Boundary terms in a cluster bound for the Kondo lattice model on the honeycomb lattice at n = 1

Spin-½ electrons move on an infinite two-dimensional lattice with sites A and B in each cell. Each site i also has a localized spin ½, labelled i′. Each cell's bonds, with the far end's cell offset in brackets, are A–B, B–A(1,0), B–A(0,1). Each site has three bonds.

  H = −Σ_bonds t T_ij + Σ_sites J_K S_i·S_i′,

with T_ij = Σ_σ (c†_iσ c_jσ + h.c.) and S_i the spin at i. Here t = 1 and J_K = 1. There is n = 1 electron per site, and e is the ground-state energy per site.

Take the cluster A01 B01 B10 A11, with sites numbered 1 to 4 in that order. Sites are named by position, so B10 is site B of cell (1,0). Which equalities between the means of equivalent operators raise its lower bound on e most, starting from equal weights?

Bounds are rounded outwards (lower ones down, upper ones up). Gaps and percentages come from the printed numbers.

Averaging a ground state over the lattice's symmetries keeps its energy and gives equivalent terms equal means. All sites are equivalent. So if a cluster operator h has the same total coefficient, for each type of term, as one cell of H, then 2e = ⟨h⟩, which is at least the lowest level λ of h over all sectors of particle number and Sᶻ. Particle–hole symmetry makes a chemical potential unnecessary. A cluster's means refer to the lowest state of h, or to a mixture if there are several. The cluster has the bonds 12 24 34. Equal weights give
  h = −(T_12 + T_24 + T_34) + 0.5(S_1·S_1′ + S_2·S_2′ + S_3·S_3′ + S_4·S_4′),
and e ≥ −2.2948. The largest sector has 346 states. Some of the means that should agree are (uncertified)
  S_1·S_1′ −0.160, S_2·S_2′ −0.109;
  T_12 1.709, T_24 0.903.

Upper bounds come from trial states. Uncorrelated sites, filled at random so as to minimize just the on-site terms, have energy −0.75. A Fermi sea among frozen local spins (hardly any net spin) gives e ≤ −1.6005. Separate strips holding 13/15 of the bonds, in matrix-product states of bond dimension 120, give e ≤ −1.5369. A gap is the distance from a lower bound to −1.6005, relative to the energy −0.75 + 1.6005 = 0.8505 gained over the uncorrelated sites.

If operators F and G are equivalent in the lattice, a multiple of F − G may be added to h, and the best one forces ⟨F⟩ = ⟨G⟩. Below, operators are averaged over the permutations generated by (1 3)(2 4). We write q_i = n_i − 1, P_ij = c†_i↑ c†_i↓ c_j↓ c_j↑ + h.c. and Y_ij = Σ_σ (c†_iσ c_jσ + h.c.)(n_i,−σ − n_j,−σ)². For the five types of operator whose means disagree most, among simple ones on up to three orbitals, imposing just the most violated relation gives
  Y_12 − Y_24, with mean 0.982: e ≥ −2.2172;
  T_12 − T_24, with mean 0.806: e ≥ −2.2222;
  q_2² T_34 − q_1² T_24, with mean 0.413: e ≥ −2.2363;
  S_2′·S_4′ − S_1′·S_2′, with mean 0.399: e ≥ −2.2926;
  P_12 − P_24, with mean 0.266: e ≥ −2.2342.
Each step below makes such trials and keeps the best, reoptimizing all coefficients. An arrow is a translation, and ~ another symmetry.
step | F | G | their sites | ⟨F⟩, ⟨G⟩ before | both after | lower bound | its rise as a share of the starting gap
1 | Y_12 | Y_24 | A01 B01 ~ B01 A11 | 1.538, 0.556 | 1.029 | −2.2172 | 11%
2 | S_2·S_2′ | S_1·S_1′ | B01 ~ A01 | −0.087, −0.315 | −0.110 | −2.1719 | 6.5%
3 | S_1′·S_4 | S_1·S_4′ | A01 A11 ~ A01 A11 | −0.038, −0.079 | −0.045 | −2.1704 | 0.2%
4 | T_12 | T_24 | A01 B01 ~ B01 A11 | 1.381, 1.363 | 1.374 | −2.1683 | 0.3%
5 | S_1′·S_2′ | S_2′·S_4′ | A01 B01 ~ B01 A11 | −0.479, −0.486 | −0.482 | −2.1683 | 0%

At step 2 the largest mismatch, 0.293 between S_1′·S_2′ and S_2′·S_4′, would have gained 0.0021, against 0.0453 for the one kept. Steps 1, 3 and 5 bring in operators that h did not contain. Rounded to three decimals, which removes step 5, the final certificate adds to h
  0.016(Y_12 − Y_24) + 0.806(S_2·S_2′ − S_1·S_1′) + 0.222(S_1′·S_4 − S_1·S_4′) + 0.481(T_12 − T_24).
With 0, 1, 2, … electrons the lowest levels are about 0.00, −2.24, −3.75, −4.09, −4.336, −4.09, −3.75, −2.24, 0.00. The proved minimum gives e ≥ −4.3365/2 ≥ −2.1683.

Optimizing the weights of H's terms imposes 2 relations and gives −2.1716. Whole families (on any orbitals, primed or not), with X_ij = Σ_σ (c†_iσ c_jσ + h.c.)(n_i,−σ − ½) and S_ij = ½ c†_i σ c_j + h.c. (σ being the Pauli matrices), add to that:
family | more relations | lower bound | share of that gap closed
+ S_i·S_j | 5 | −2.1682 | 0.6%
+ q_k² S_i·S_j | 14 | −2.1684 | 0.6%
+ Y_ij | 1 | −2.1711 | 0.1%
+ the families on up to two orbitals together | 11 | −2.1682 | 0.6%
+ the families on up to three orbitals together | 27 | −2.1682 | 0.6%
The single families' largest mismatches at the optimized weights are S_1′·S_2′ −0.381 against S_2′·S_4′ −0.551; q_1² S_1′·S_2′ −0.182 against q_2² S_2′·S_4′ −0.271; Y_12 1.052 against Y_24 1.041.
The families q_i², q_k² T_ij, q_i² q_j², S_k·S_ij, q_i q_j, P_ij and X_ij, with seven relations in all, gain next to nothing alone and have no row. The last row took 0.2 s from a warm start, and the five chosen relations reach 99.9% of its gain over their starting point.

The gap 0.5677 of the best bound splits among the terms of H by the difference of their uncertified means:
term | coefficient per site | mean in the bound | in the best trial state | part of the gap
S_i·S_i′ | 1 | −0.106 | −0.050 | 0.056
T_ij | −1.5 | 1.375 | 1.034 | 0.512

Result: −2.1682 ≤ e ≤ −1.6005, a gap of 67%. The lower bound comes from adding the family S_i·S_j, by a separate certificate that is not shown.